Zero-point isotope shift between ⁸⁸Sr¹²C and ⁸⁸Sr¹³C

The ³Σ⁻ state of ⁸⁸Sr¹²C, not rotating and with electron spin ignored, is modelled in cm⁻¹ on the whole line by

H = −2.29907 d²/dx² + V, V = 18590y² − 300y³ − 500y⁴ − 400y⁵, y = 1 − e⁻ˣ < 1.

Here x = 1.2(r − 2.443) for a bond length r in Å, and the reduced mass 10.5586 u gives the kinetic coefficient K = 2.29907. V was fitted to B3LYP/def2-TZVPP energies from 2.14 to 2.95 Å (rms error 2 cm⁻¹ about its unrounded minimum) and made to keep a single well outside that range; the rounded numbers define H.

For ⁸⁸Sr¹³C (reduced mass 11.3277 u) V is the same and K = 2.14298. With E(K) the lowest eigenvalue, bound Δ = E(2.29907) − E(2.14298), and the rms spread of r in ⁸⁸Sr¹²C. All claims are about this model, not about experiment.

Bounds, including derived ones and any figure marked "at least", are rounded outwards (lower ones down, upper ones up). Percentages of Δ come from the printed bounds, and ⟨V⟩ is the printed upper bound less the kinetic energy.

Sturm's theorem gives V ≥ 17390y², a Morse curve, so at each K used below

E(K) ≥ √(17390K) − K/4.

This is 199.37 for ⁸⁸Sr¹²C and 192.50 for ⁸⁸Sr¹³C. The state exp(−px − be⁻ˣ) has kinetic energy Kp/2. For ⁸⁸Sr¹²C, p = 89.39 and b = 89.9 give 102.756934 and ⟨V⟩ ≈ 103.348651, so E ≤ 206.105585, with energy variance 0.1038. For ⁸⁸Sr¹³C, p = 92.59 and b = 93.1 give 99.209259 and ⟨V⟩ ≈ 99.797833, so E ≤ 199.007092, with energy variance 0.09414. From V ≥ 17300y², the next levels are at least 593.1 and 572.8. Temple's inequality subtracts 0.1038/386.99 and 0.09414/373.79, leaving the lower bounds 206.105316 and 199.006839.

Subtracting gives 0 ≤ Δ ≤ 14 with the Morse bound. But H is linear in K, so E(K) is concave, and the slope Δ/0.15609 lies between those of chords reaching a distance h further out on either side, to fictitious masses. Errors in E are then multiplied by 0.15609/h, while curvature costs more as h grows. With h = 1, the Morse formula gives E(3.29907) ≥ 238.69 and E(1.14298) ≥ 140.69, so

(238.69 − 206.105585)/1 ≤ Δ/0.15609 ≤ (199.007092 − 140.69)/1, or 5.0 ≤ Δ ≤ 9.2.

The table repeats this with three grades of bound on E, each also calculated at the fictitious masses. The last multiplies the trial state by a sextic in y (6 ms per mass), which gives [206.1054868, 206.1054869] and [199.0070043, 199.0070044] for the two real ones.

Δ from | Morse | Temple | Temple, 7 functions
subtraction | [0, 14] | [7.09822, 7.09875] | [7.0984824, 7.0984826]
h = 1 | [5.0, 9.2] | [6.3, 8.4] | [6.3, 8.4]
h = 0.3 | [3.0, 10.7] | [6.75, 7.51] | [6.76, 7.51]
h = 0.09 | [−5, 19] | [6.90, 7.31] | [6.90, 7.31]
h = 0.02 | [−46, 58] | [6.95, 7.25] | [6.95, 7.25]
h = 0.004 | [−256, 261] | [6.96, 7.24] | [6.97, 7.23]

With the Morse bound, chords at h = 1 narrow the width from 197% of Δ to 59%. With Temple's, subtraction (0.0075% of Δ) beats the best chords (3.9%, at h = 0.004). With 7 functions, subtraction (2.8×10⁻⁶% of Δ) beats the best chords (3.7%, at h = 0.004). The table's best ends give 7.0984824 ≤ Δ ≤ 7.0984826 cm⁻¹. The harmonic rule √18590·(√2.29907 − √2.14298) = 7.14126 is too high by at least 0.042; less the Morse term 0.15609/4 it is 7.10224, too high by at least 0.0037.

The slope dE/dK is ⟨−d²/dx²⟩. Chords to K = 2.29907 ± 0.002, with 11 functions, put it between 44.6769 and 44.6965, so Heisenberg's inequality gives Var x ≥ 1/(4·44.6965). In the other direction, the sum rule Σₙ(Eₙ − E₀)|x₀ₙ|² = 2.29907 gives Var x ≤ 2.29907/(E₁ − E₀). From V ≥ 17390y², E₂ ≥ 985, and Lehmann's method with 10 functions proves E₁ − E₀ ≥ 408.572. Dividing by the scale 1.2 Å⁻¹, the rms spread of r in ⁸⁸Sr¹²C lies in [6.232, 6.252] pm. A grid solution has 6.242 pm, with 0.58% of the sum rule beyond n = 1 (both uncertified). The harmonic value 6.2140 pm is too low by at least 0.017 pm.

Gaps and ratios use the printed bounds unless stated. Intermediate decimals and uncertified values are each rounded from full precision.